Gap of a valence-bond solid of spins 3 and 2

An infinite chain repeats the sites A, B, C, of spins 3, 2, 3. H = Σhᵢ has 3P(4) + P(5) on AB, 3P(4) + P(5) on BC and 2P(3) + 3P(4) + 3P(5) + 3P(6) on CA, where P(J) projects two neighbours on total spin J. Bound the bulk gap Δ.

All bounds are rounded outwards (lower ones down, upper ones up). The percentage width comes from the printed bounds, as does the percentage after “at least”, which is rounded down.

The ground state Ω has n = 2, 2, 4 spin-½ singlets on AB, BC, CA, which caps J at 3, 3, 2, and is unique by the AKLT argument. With x = Sᵢ·Sᵢ₊₁:
AB, BC: J = 1, 2, 3, 4, 5 has x = −8, −6, −3, 1, 6, so h = −(x + 8)(x + 6)(x + 3)(17x − 107)/7560
CA: J = 0, 1, 2, 3, 4, 5, 6 has x = −12, −11, −9, −6, −2, 3, 9, so h = −(x + 12)(x + 11)(x + 9)(8x³ − 98x² + 285x − 594)/340200

Upper bounds. The single mode ΣuᵢSᵢᶻΩ is orthogonal to Ω. Sᵢᶻ raises a bond's total spin J by at most 1, so the bond costs K|uᵢ − uᵢ₊₁|², with K the product of the top J's probability, the mean squared matrix element and the first penalty. Correlations are ⟨SᵢᶻSⱼᶻ⟩ = (Sᵢ+1)(Sⱼ+1)/3 times −n/(n+2) for each bond between.
bond | J: probability | squared element | K | −n/(n+2)
AB | 1: 9/25, 2: 2/5, 3: 6/25 | 3 → 4: 25/28 | 9/14 | −1/2
BC | 1: 9/25, 2: 2/5, 3: 6/25 | 3 → 4: 25/28 | 9/14 | −1/2
CA | 0: 5/21, 1: 10/21, 2: 2/7 | 2 → 3: 2 | 8/7 | −2/3
For uᵢ = (−1)ⁱ a cell has energy 68/7 and squared norm 216/5, so Δ ≤ 85/378. Optimizing a plane wave that alters Ω's matrix-product tensors on 1, 2 sites (28, 150 parameters, 0.07 s) gives Δ ≤ 0.2248, 0.158 at a phase per cell of π. On 1 site, waves with Sᶻ = 0, 1, 2 give 0.2248, 0.2248, 0.660.

On three sites the penalized spins of the two bonds overlap by 6j symbols. The lowest sectors of h₁ + h₂ with several states in which both bonds can be penalized:
sites | total spin | bond spins | overlaps | least nonzero level
ABC | 3 | 4,5 × 4,5 | [[1/2,1/7], [1/7,1/42]] | (588E² − 1456E + 825)(588E² − 3248E + 2673) = 0, E = (52 − √229)/42
ABC | 4 | 4,5 × 4,5 | [[9/14,√39/21], [√39/21,1/14]] | (196E² − 392E + 143)(196E² − 1176E + 983) = 0, E = (14 − √53)/14
ABC | 5 | 4,5 × 4,5 | [[17/28,1/2], [1/2,1/6]] | (168E² − 338E + 39)(168E² − 1006E + 819) = 0, E = 0.1229
ABC | 6 | 4,5 × 4,5 | [[1/4,√2/2], [√2/2,1/3]] | (12E − 35)(12E² − 61E + 42) = 0, E = (61 − √1705)/24
BCA | 1 | 4 × 3 | [[1/√14]] | 7E² − 35E + 39 = 0, E = (35 − √133)/14
BCA | 2 | 4,5 × 3,4 | [[2√105/35,√55/35], [√1155/210,√5/70]] | 20580E⁴ − 185220E³ + 545027E² − 601545E + 216810 = 0, E = 0.7600
BCA | 3 | 4,5 × 3,4,5 | [[√77/14,1/2,1/7], [√77/21,1/7,1/42]] | 0.1783
BCA | 4 | 4,5 × 3,4,5,6 | [[√1155/210,69√55/770,4√105/105,√(13/2310)], [√5005/105,3√2145/385,√455/210,1/√6930]] | 1.080
CAB has the same least levels as BCA.
Over all sectors, listed or not, the nonzero levels are at least 0.1228 on ABC; 0.1783 on BCA and CAB. As H² ≥ Σ(hᵢ + hᵢ₊₁)² − Σhᵢ², and h² is at most its largest weight times h, H² ≥ γH holds with γ, set by AB, equal to 0.1783 + 0.1228 − 3, which is not positive.

Lower bounds. Let εₘ be the least nonzero level of m consecutive terms with open ends. Terms more than 1 apart commute, so their products are ≥ 0, and ‖h‖ ≤ 3. Squaring the block and adding its translates, as Knabe did, then gives Δ ≥ (mεₘ − 3)/(m − 1), which no length below makes positive. More flexibly, a semidefinite program makes Σᵢⱼhᵢhⱼ/(m − |i − j|) − γΣhᵢ/m + Y⊗1 − 1⊗Y ≥ 0 on the block, where Y acts on the excited states of m − 1 terms, within each total spin. Over all translates Y cancels and only distant products are missing, so H² ≥ γH and Δ ≥ γ.
m | largest matrix | εₘ ≥ | its total spin and sites | unknowns in Y | γ | seconds
2 | 5 | 0.1228 | 5, ABC | 8 | fails (≈ −1.9) | 0.06
3 | 27 | 0.1408 | 2, ABCA | 179 | fails (≈ −0.21) | 0.3
4 | 150 | 0.1525 | 4, ABCAB | 4742 | 0.0892 | 27

What mattered at m = 4. Each version of that inequality is limited by a worst block state (uncertified), whose products at distance 0, 1, … add up to about the best γ, in units of its energy. With Y = 0 it has 15, 35, 35, 15% of its energy on successive terms (averaged over degenerate states), whereas Y forces equal shares, on average over where the block starts.
version | % of its energy in the leading parts of h | products by distance | γ
Y = 0 | CA(3): 31, AB(4): 24, BC(4): 24, CA(4): 7, the rest: 14 | 2.417, −3.238, 0.403, 0.013 | none
no products beyond distance 1 | CA(3): 26, AB(4): 24, BC(4): 24, CA(4): 11, the rest: 15 | 2.454, −3.128 | none
full | CA(3): 34, AB(4): 23, BC(4): 23, AB(5): 7, the rest: 13 | 2.3880, −2.7065, 0.3865, 0.0213 | 0.0892

So 0.0892 ≤ Δ ≤ 0.158, a width of 44% of the upper bound. The bound from the best explicit u above is too high by at least 42%.